Lowest subband of a wire with a stepped section with 100 meV barriers

In this cross-section the outer rectangles reach to infinity. The inner columns are 8, 3 and 3 nm wide, and the inner rows, from the top, 4, 4 and 3 nm high.

  1    2    3    4    5
  6    7   [8]   9   10
 11  [12] [13] [14]  15
 16  [17]  18  [19]  20
 21   22   23   24   25

Brackets mark the well material, with V = 0 and effective mass m = 0.06. Elsewhere V = 100 meV and m = 0.067. Bound the lowest level E of −∇·c∇ + V in the plane, where c = (38.1/m) meV·nm². Then bound the probabilities of some well-occupied rectangles.

Bounds, including those on probabilities, are rounded outwards (lower ones down, upper ones up). Gaps and the probabilities' ranges come from the printed bounds.

In meV and nm, c = 635.0 in the well and 568.7 outside. Motion along any one column or row costs at least that line's one-dimensional lowest level ε.

line | well widths | ε ≥
column 1, 6, 11, 16, 21 | no well | 100
column 2, 7, 12, 17, 22 | 7 nm | 39
column 3, 8, 13, 18, 23 | 8 nm | 33.8
column 4, 9, 14, 19, 24 | 7 nm | 39
column 5, 10, 15, 20, 25 | no well | 100
row 1, 2, 3, 4, 5 | no well | 100
row 6, 7, 8, 9, 10 | 3 nm | 73.9
row 11, 12, 13, 14, 15 | 14 nm | 16.5
row 16, 17, 18, 19, 20 | 8 nm and 3 nm | 32.1
row 21, 22, 23, 24, 25 | no well | 100

With ε as the potential along the other axis, and the smaller c throughout, the adiabatic bound is E ≥ 51.2 by columns and 52.8 by rows. Hard walls around an 8×7 nm rectangle give E ≤ 635.0×113π²/3136 ≤ 225.9, too high to show binding.

Hersch's method gives each shared border its own number p, and adds p∫ψ² over that border to the energy on one side and −p∫ψ² on the other, which changes nothing in total. Each rectangle then separates into intervals with these Robin coefficients at their ends (c∂ψ/∂n + pψ = 0), and E is at least the lowest rectangle's level. The table gives each interval's two coefficients and its ground state, with rounded constants and coordinates measured within the rectangle, and adds up the exact levels, each rounded down.

rectangle | x ends: ground state | y ends: ground state | level ≥
1 | (open, −93): exp(0.164x) | (−127, open): exp(−0.223y) | 100 − 15.3 − 28.4 = 56.3
2 | (93, −42): sinh(0.0265x + 0.16) | (−156, open): exp(−0.274y) | 100 − 0.4 − 42.8 = 56.8
3 | (42, 74): cos(0.253x − 0.28) | (−213, open): exp(−0.375y) | 100 + 36.4 − 79.8 = 56.6
4 | (−74, 109): sinh(0.0646(3−x) + 0.35) | (−153, open): exp(−0.269y) | 100 − 2.4 − 41.2 = 56.4
5 | (−109, open): exp(−0.192x) | (−113, open): exp(−0.199y) | 100 − 20.9 − 22.5 = 56.6
6 | (open, −123): exp(0.216x) | (−104, 127): sinh(0.171(4−y) + 1.0) | 100 − 26.7 − 16.7 = 56.6
7 | (123, −53): sinh(0.0601x + 0.29) | (−154, 156): sinh(0.270(4−y) + 2.5) | 100 − 2.1 − 41.6 = 56.3
8 | (53, 130): cos(0.295x − 0.28) | (−88, 213): sin(0.0465(4−y) + 0.14) | 55.0 + 1.3 = 56.3
9 | (−130, 147): sinh(0.219(3−x) + 1.2) | (−108, 153): sinh(0.169(4−y) + 0.74) | 100 − 27.2 − 16.2 = 56.6
10 | (−147, open): exp(−0.259x) | (−76, 113): sinh(0.0974(4−y) + 0.54) | 100 − 38.1 − 5.4 = 56.5
11 | (open, −195): exp(0.343x) | (9, 104): cos(0.203y − 0.078) | 100 − 66.9 + 23.4 = 56.5
12 | (195, 23): sin(0.163x + 0.49) | (37, 154): cos(0.250y − 0.23) | 16.8 + 39.6 = 56.4
13 | (−23, 73): cos(0.143x + 0.25) | (104, 88): cos(0.262y − 0.56) | 12.9 + 43.4 = 56.3
14 | (−73, 198): sin(0.158(3−x) + 0.47) | (72, 108): cos(0.253y − 0.42) | 15.7 + 40.6 = 56.3
15 | (−198, open): exp(−0.348x) | (35, 76): cos(0.212y − 0.28) | 100 − 69.0 + 25.4 = 56.4
16 | (open, −198): exp(0.348x) | (105, −9): cos(0.213y − 0.71) | 100 − 69.0 + 25.8 = 56.8
17 | (198, 86): sin(0.200x + 0.57) | (185, −37): cos(0.221y − 0.92) | 25.3 + 31.0 = 56.3
18 | (−86, 8): cosh(0.235(3−x) + 0.060) | (144, −104): sinh(0.146y + 0.66) | 100 − 31.4 − 12.2 = 56.4
19 | (−8, 185): cos(0.263x + 0.048) | (176, −72): sin(0.141y + 0.47) | 43.8 + 12.6 = 56.4
20 | (−185, open): exp(−0.325x) | (114, −35): cos(0.173y − 0.86) | 100 − 60.2 + 16.9 = 56.7
21 | (open, −117): exp(0.206x) | (open, −105): exp(0.185y) | 100 − 24.1 − 19.4 = 56.5
22 | (117, 53): cos(0.172x − 0.88) | (open, −185): exp(0.325y) | 100 + 16.7 − 60.2 = 56.5
23 | (−53, 45): cosh(0.111(3−x) + 0.90) | (open, −144): exp(0.253y) | 100 − 7.0 − 36.5 = 56.5
24 | (−45, 108): cos(0.140x + 0.51) | (open, −176): exp(0.310y) | 100 + 11.1 − 54.5 = 56.6
25 | (−108, open): exp(−0.190x) | (open, −114): exp(0.200y) | 100 − 20.6 − 22.9 = 56.5

Hence E ≥ 56.3, set by rectangles 1, 7, 8, 13, 14 and 17. Subdividing tightens this. Each row below uses the optimal p on its grid for the lower bound, and Rayleigh–Ritz with piecewise biquadratic functions for the upper one. Those end in exponential tails.

parts per inner side | per open side | numbers p | lower | upper | gap/upper | time
1 | 1 | 40 | 56.48 | 57.25 | 1.3% | 6 ms
2 | 2 | 180 | 56.75 | 56.97 | 0.39% | 20 ms
4 | 4 | 760 | 56.861 | 56.911 | 0.088% | 60 ms
8 | 8 | 3120 | 56.893 | 56.906 | 0.023% | 0.4 s
16 | 17 | 13284 | 56.9020 | 56.9051 | 0.0054% | 1.4 s

Against 56.9051, the adiabatic 52.8 is 7.2% too low, Hersch's 56.3 is 1.1% too low, and the hard-wall value is 3.97 times as high.

Add a potential ±v where the ground state has probability P. As a trial state it gives E(±v) ≤ E ± vP, so with E ≤ 56.9051, Hersch's lower bounds on E(+v) and E(−v) confine P.

place | v | E(+v) ≥ | E(−v) ≥ | proved range of P | best trial state
12 | 2 | 57.4635 | 56.3124 | 27.9% to 29.7% | 28.8%
17 | 2 | 57.2276 | 56.5521 | 16.1% to 17.7% | 16.9%
13 | 2 | 57.1225 | 56.6608 | 10.8% to 12.3% | 11.5%
7 | 5 | 57.2499 | 56.5205 | 6.8% to 7.7% | 7.3%
the barrier | 2 | 57.4782 | 56.2993 | 28.6% to 30.3% | 29.5%